Checking a proposed bound for the transverse-field Ising model on a hexagon

Each site has a spin ½ with Pauli matrices X, Y, Z, and a string is a product of these. A bound on the lowest eigenvalue E₀ is claimed by adding the numbered lines. Is the proof sound, and is the claim true?
  (a) H = −Z₁Z₂ − Z₁Z₆ − Z₂Z₃ − Z₃Z₄ − Z₄Z₅ − Z₅Z₆ − 5X₁ − 5X₂ − 5X₃ − 5X₄ − 5X₅ − 5X₆
    (1) −5X₁ − Z₁Z₂ ≥ −√26, as these anticommute
    (2) −5X₂ − Z₂Z₃ ≥ −√26, as these anticommute
    (3) −5X₃ − Z₃Z₄ ≥ −√26, as these anticommute
    (4) −5X₄ − Z₄Z₅ ≥ −√26, as these anticommute
    (5) −5X₅ − Z₅Z₆ ≥ −√26, as these anticommute
    (6) −5X₆ − Z₁Z₆ ≥ −√26, as these anticommute
    Claim: E₀ ≥ −6√26
  (b) H = −Z₁Z₂ − Z₁Z₆ − Z₂Z₃ − Z₃Z₄ − Z₄Z₅ − Z₅Z₆ − 4X₁ − 4X₂ − 4X₃ − 4X₄ − 4X₅ − 4X₆
    (1) −4X₁ − 4X₂ − Z₁Z₂ ≥ −√33, as these anticommute
    (2) −Z₂Z₃ ≥ −1
    (3) −4X₃ − Z₃Z₄ ≥ −√17, as these anticommute
    (4) −4X₄ − Z₄Z₅ ≥ −√17, as these anticommute
    (5) −4X₅ − Z₅Z₆ ≥ −√17, as these anticommute
    (6) −4X₆ − Z₁Z₆ ≥ −√17, as these anticommute
    Claim: E₀ ≥ −1 − 4√17 − √33
  (c) H = Z₁Z₂ + Z₁Z₆ + Z₂Z₃ + Z₃Z₄ + Z₄Z₅ + Z₅Z₆ − X₁ − X₂ − X₃ − X₄ − X₅ − X₆
    (1) −X₁ + Z₁Z₂ ≥ −1, as when one string is ±1 the rest have mean 0
    (2) −X₂ + Z₂Z₃ ≥ −1, as when one string is ±1 the rest have mean 0
    (3) −X₃ + Z₃Z₄ ≥ −1, as when one string is ±1 the rest have mean 0
    (4) −X₄ + Z₄Z₅ ≥ −1, as when one string is ±1 the rest have mean 0
    (5) −X₅ + Z₅Z₆ ≥ −1, as when one string is ±1 the rest have mean 0
    (6) −X₆ + Z₁Z₆ ≥ −1, as when one string is ±1 the rest have mean 0
    Claim: E₀ ≥ −6

Proved bounds are rounded outwards (lower ones down, upper ones up). Percentages come from the rounded numbers as printed.

(a) Line by line:
(1) (−5X₁ − Z₁Z₂)² = 26, so the minimum is −√26.
(2) (−5X₂ − Z₂Z₃)² = 26, so the minimum is −√26.
(3) (−5X₃ − Z₃Z₄)² = 26, so the minimum is −√26.
(4) (−5X₄ − Z₄Z₅)² = 26, so the minimum is −√26.
(5) (−5X₅ − Z₅Z₆)² = 26, so the minimum is −√26.
(6) (−5X₆ − Z₁Z₆)² = 26, so the minimum is −√26.
The left sides add up to H. So the proof is sound, and E₀ ≥ −6√26 ≥ −30.5942.

For an upper bound, take the state with X₁ = X₂ = X₃ = X₄ = X₅ = X₆ = 1. Only products of the fixed strings have nonzero means, so ⟨Z₁Z₂⟩ = ⟨Z₁Z₆⟩ = ⟨Z₂Z₃⟩ = ⟨Z₃Z₄⟩ = ⟨Z₄Z₅⟩ = ⟨Z₅Z₆⟩ = 0. This gives ⟨H⟩ = −5 − 5 − 5 − 5 − 5 − 5 = −30.

Hence −30.5942 ≤ E₀ ≤ −30, a gap of 2.0% of the trial energy's depth below the spectrum's mean (at 0). Numerically (uncertified) E₀ ≈ −30.3008, so the upper bound has 51% of the slack.

(b) Line by line:
(1) X₁ and X₂ commute, and leave the cross term 2(−4X₁)(−4X₂) = 32X₁X₂. The square is 33 + 32X₁X₂, so the minimum is −√65, not −√33.
(2) (−Z₂Z₃)² = 1, so the minimum is −1.
(3) (−4X₃ − Z₃Z₄)² = 17, so the minimum is −√17.
(4) (−4X₄ − Z₄Z₅)² = 17, so the minimum is −√17.
(5) (−4X₅ − Z₅Z₆)² = 17, so the minimum is −√17.
(6) (−4X₆ − Z₁Z₆)² = 17, so the minimum is −√17.
The left sides add up to H. With line (1) corrected, the argument proves only E₀ ≥ −√65 − 1 − √17 − √17 − √17 − √17 = −1 − 4√17 − √65 ≥ −25.5547, against the claimed −1 − 4√17 − √33 ≈ −23.2370.

For an upper bound, take these blocks side by side (unnormalized, with Z = 1 on ↑):
  7|↑↑↑⟩ + 6|↑↑↓⟩ + 5|↑↓↑⟩ + 6|↑↓↓⟩ + 6|↓↑↑⟩ + 5|↓↑↓⟩ + 6|↓↓↑⟩ + 7|↓↓↓⟩ on sites 1, 2 and 3, with ⟨X₁⟩ = ⟨X₃⟩ = 72/73, ⟨Z₁⟩ = ⟨Z₃⟩ = 0, ⟨X₂⟩ = 71/73, ⟨Z₁Z₂⟩ = ⟨Z₂Z₃⟩ = 12/73
  7|↑↑↑⟩ + 6|↑↑↓⟩ + 5|↑↓↑⟩ + 6|↑↓↓⟩ + 6|↓↑↑⟩ + 5|↓↑↓⟩ + 6|↓↓↑⟩ + 7|↓↓↓⟩ on sites 4, 5 and 6, with ⟨X₄⟩ = ⟨X₆⟩ = 72/73, ⟨Z₄⟩ = ⟨Z₆⟩ = 0, ⟨X₅⟩ = 71/73, ⟨Z₄Z₅⟩ = ⟨Z₅Z₆⟩ = 12/73
A term's mean is the product of its parts' means in the blocks. This gives ⟨H⟩ = −12/73 − 12/73 − 12/73 − 12/73 − 4·(72/73) − 4·(71/73) − 4·(72/73) − 4·(72/73) − 4·(71/73) − 4·(72/73) = −1768/73 ≤ −24.2191. That is below the claimed bound, so the claim is false.

Hence −25.5547 ≤ E₀ ≤ −24.2191, a gap of 5.5% of the trial energy's depth below the spectrum's mean (at 0). Numerically E₀ ≈ −24.3767, so the lower bound has 88% of the slack.

(c) Line by line:
(1) (−X₁ + Z₁Z₂)² = 2, so the minimum is −√2, not −1. It is reached where no one string is ±1.
(2) (−X₂ + Z₂Z₃)² = 2, so the minimum is −√2, not −1. It is reached where no one string is ±1.
(3) (−X₃ + Z₃Z₄)² = 2, so the minimum is −√2, not −1. It is reached where no one string is ±1.
(4) (−X₄ + Z₄Z₅)² = 2, so the minimum is −√2, not −1. It is reached where no one string is ±1.
(5) (−X₅ + Z₅Z₆)² = 2, so the minimum is −√2, not −1. It is reached where no one string is ±1.
(6) (−X₆ + Z₁Z₆)² = 2, so the minimum is −√2, not −1. It is reached where no one string is ±1.
The left sides add up to H. With lines (1), (2), (3), (4), (5) and (6) corrected, the argument proves only E₀ ≥ −√2 − √2 − √2 − √2 − √2 − √2 = −6√2 ≥ −8.4853, against the claimed −6.

For an upper bound, take these blocks side by side:
  2|↑↑⟩ + 7|↑↓⟩ + |↓↑⟩ + 2|↓↓⟩ on sites 1 and 6, with ⟨X₁⟩ = ⟨X₆⟩ = 16/29, ⟨Z₁⟩ = 24/29, ⟨Z₆⟩ = −24/29, ⟨Z₁Z₆⟩ = −21/29
  2|↑↑⟩ + |↑↓⟩ + 7|↓↑⟩ + 2|↓↓⟩ on sites 2 and 3, with ⟨X₂⟩ = ⟨X₃⟩ = 16/29, ⟨Z₂⟩ = −24/29, ⟨Z₃⟩ = 24/29, ⟨Z₂Z₃⟩ = −21/29
  2|↑↑⟩ + |↑↓⟩ + 7|↓↑⟩ + 2|↓↓⟩ on sites 4 and 5, with ⟨X₄⟩ = ⟨X₅⟩ = 16/29, ⟨Z₄⟩ = −24/29, ⟨Z₅⟩ = 24/29, ⟨Z₄Z₅⟩ = −21/29
This gives ⟨H⟩ = (24/29)·(−24/29) − 21/29 − 21/29 + (24/29)·(−24/29) − 21/29 + (24/29)·(−24/29) − 16/29 − 16/29 − 16/29 − 16/29 − 16/29 − 16/29 = −6339/841 ≤ −7.5374. That is below the claimed bound, so the claim is false.

Hence −8.4853 ≤ E₀ ≤ −7.5374, a gap of 13% of the trial energy's depth below the spectrum's mean (at 0). Numerically E₀ ≈ −7.7274, so the lower bound has 80% of the slack.